Three qubits on a triangle with YY coupling, and one mode with transverse coupling

With Pauli matrices X, Y, Z and an untruncated oscillator a, in units of a's quantum,
H = 0.5(Z₁ + Z₂ + Z₃) + 0.5(Y₁Y₂ + Y₁Y₃ + Y₂Y₃) + a†a + 0.8(X₁ + X₂ + X₃)(a + a†).
Bound the ground energy E from below, by sums of squares and by constraints on the ground state's moments.

Bounds are rounded outwards (lower ones down, upper ones up). Gaps and percentages come from the printed numbers, unless stated otherwise.

H is real and commutes with Z₁Z₂Z₃(−1)^(a†a) and permutations of the qubits. A Ritz state with up to 25 quanta gives E ≤ −5.90963, which is S ≈ 4.18 below the uncoupled level at −1.732. Dropping the square A†A with A = 0.8(X₁ + X₂ + X₃) + a leaves −1.92 + 0.5(Z₁ + Z₂ + Z₃) − 1.28(X₁X₂ + X₁X₃ + X₂X₃) + 0.5(Y₁Y₂ + Y₁Y₃ + Y₂Y₃), so E ≥ −6.2909, a gap of 0.091 S.

Any other squares A†A may be dropped too, if what remains acts on the qubits alone. Letting A combine a, a† and qubit operators of the same symmetry gives −5.9637, closing 86% of that gap. Further terms in A, the best pair first, with the runners-up in brackets:
(X₁X₂a + X₁X₃a + X₂X₃a) and (X₁X₂a† + X₁X₃a† + X₂X₃a†): −5.9186, 98% closed (in their place, the pair with (Z₁Z₂a + Z₁Z₃a + Z₂Z₃a) would reach about −5.9333 and that with Z₁Z₂Z₃a −5.9336).
(Y₁Y₂a + Y₁Y₃a + Y₂Y₃a) and (Y₁Y₂a† + Y₁Y₃a† + Y₂Y₃a†): −5.9171, 98% closed (in their place, the pair with (Z₁Z₂a + Z₁Z₃a + Z₂Z₃a) would reach about −5.9171 and that with Z₁Z₂Z₃a −5.9180).

Allowing every A that is linear in the oscillator is the same as minimizing ⟨H⟩ over moments of degree 2 with all ⟨A†A⟩ ≥ 0, and gives −5.9163. An eigenstate also has ⟨[H, O]⟩ = 0, which that optimum violates. Of the most violated cases, these four gain most, with shares from unrounded bounds:
[H, X₁Z₂a] = −0.8Z₂ − 0.8iX₁Y₂ − 0.8X₁Z₂X₃ − X₁Z₂a + iY₁Z₂a + i(X₁X₂Y₃a − Z₁Z₂Y₃a) − 1.6i(X₁Y₂a² + X₁Y₂a†a) has the mean −0.20. Imposed alone, it closes 49% of what is left.
[H, X₁Z₂Z₃a] = −0.8Z₂Z₃ − 0.8i(X₁Y₂Z₃ + X₁Z₂Y₃) − X₁Z₂Z₃a + iY₁Z₂Z₃a − 1.6i(X₁Y₂Z₃a² + X₁Y₂Z₃a†a + X₁Z₂Y₃a² + X₁Z₂Y₃a†a) has the mean 0.21. Imposed alone, it closes 36% of what is left.
[H, X₁Y₂Y₃a] = −0.8Y₂Y₃ + 0.8i(X₁Y₂Z₃ + X₁Z₂Y₃) − i(Z₁Y₂a + Z₁Y₃a) − i(X₁X₂Y₃a + X₁Y₂X₃a − Y₁Y₂Y₃a) − X₁Y₂Y₃a + 1.6i(X₁Y₂Z₃a² + X₁Y₂Z₃a†a + X₁Z₂Y₃a² + X₁Z₂Y₃a†a) has the mean −0.19. Imposed alone, it closes 29% of what is left.
[H, X₁X₂a²] = −1.6(X₁a + X₂a) − 1.6X₁X₂X₃a − 2X₁X₂a² + i(X₁Y₂a² + Y₁X₂a²) − i(X₁Z₂Y₃a² + Z₁X₂Y₃a²) has the mean 0.21. Imposed alone, it closes 14% of what is left.
A ground state has ⟨O†[H, O]⟩ ≥ 0 as well, since O cannot lower its energy. One case limits the fourth moment:
O = a²: ⟨1.6(X₁a†²a + X₂a†²a + X₃a†²a) + 2a†²a²⟩ ≤ 0.

In the table O runs over the products whose commutator fits the degree, and ⟨Oᵢ†[H, Oⱼ]⟩ is a positive matrix. A row keeps the bound from a subset of its constraints if that came out higher.
constraints | moments | lower bound | gap/S | time
degree 2: squares | 35 | −5.9163 | 0.0016 | 10 ms
and [H, O] | 35 | −5.91035 | 1.7e-4 | 10 ms
and O†[H, O] | 35 | −5.91035* | 1.7e-4 | 70 ms
degree 4: squares alone | 83 | −5.9163 | 0.0016 | 60 ms
and O†[H, O] for O = a² | 83 | −5.9115 | 4.5e-4 | 50 ms
and [H, O] | 83 | −5.90983 | 4.8e-5 | 50 ms
and O†[H, O] | 83 | −5.90983* | 4.8e-5 | 0.9 s
*Proved, but the solver was too inaccurate to tell whether these constraints give more.
Squares of degree 4 alone gain nothing, as their quartic terms cannot cancel. The solver's residuals are bounded with the ground state's ‖aᵏψ‖ ≤ 2.4ᵏ, which follows from taking those powers for O. Maximizing ⟨H⟩ under the last row's constraints gives E ≤ −5.9070 with no trial state.

With ⟨H⟩ held below the Ritz bound, the sixth row encloses these moments of the equal mixture of ground states:
moment | first row's optimum (uncertified) | proved
⟨Z₁⟩ | −0.140 | [−0.137, −0.135]
⟨Y₁Y₂⟩ | −0.066 | [−0.0619, −0.0613]
⟨X₁a⟩ | −2.331 | [−2.337, −2.332]
⟨a²⟩ | 5.594 | [5.59, 5.61]
⟨a†a⟩ | 5.581 | [5.58, 5.61]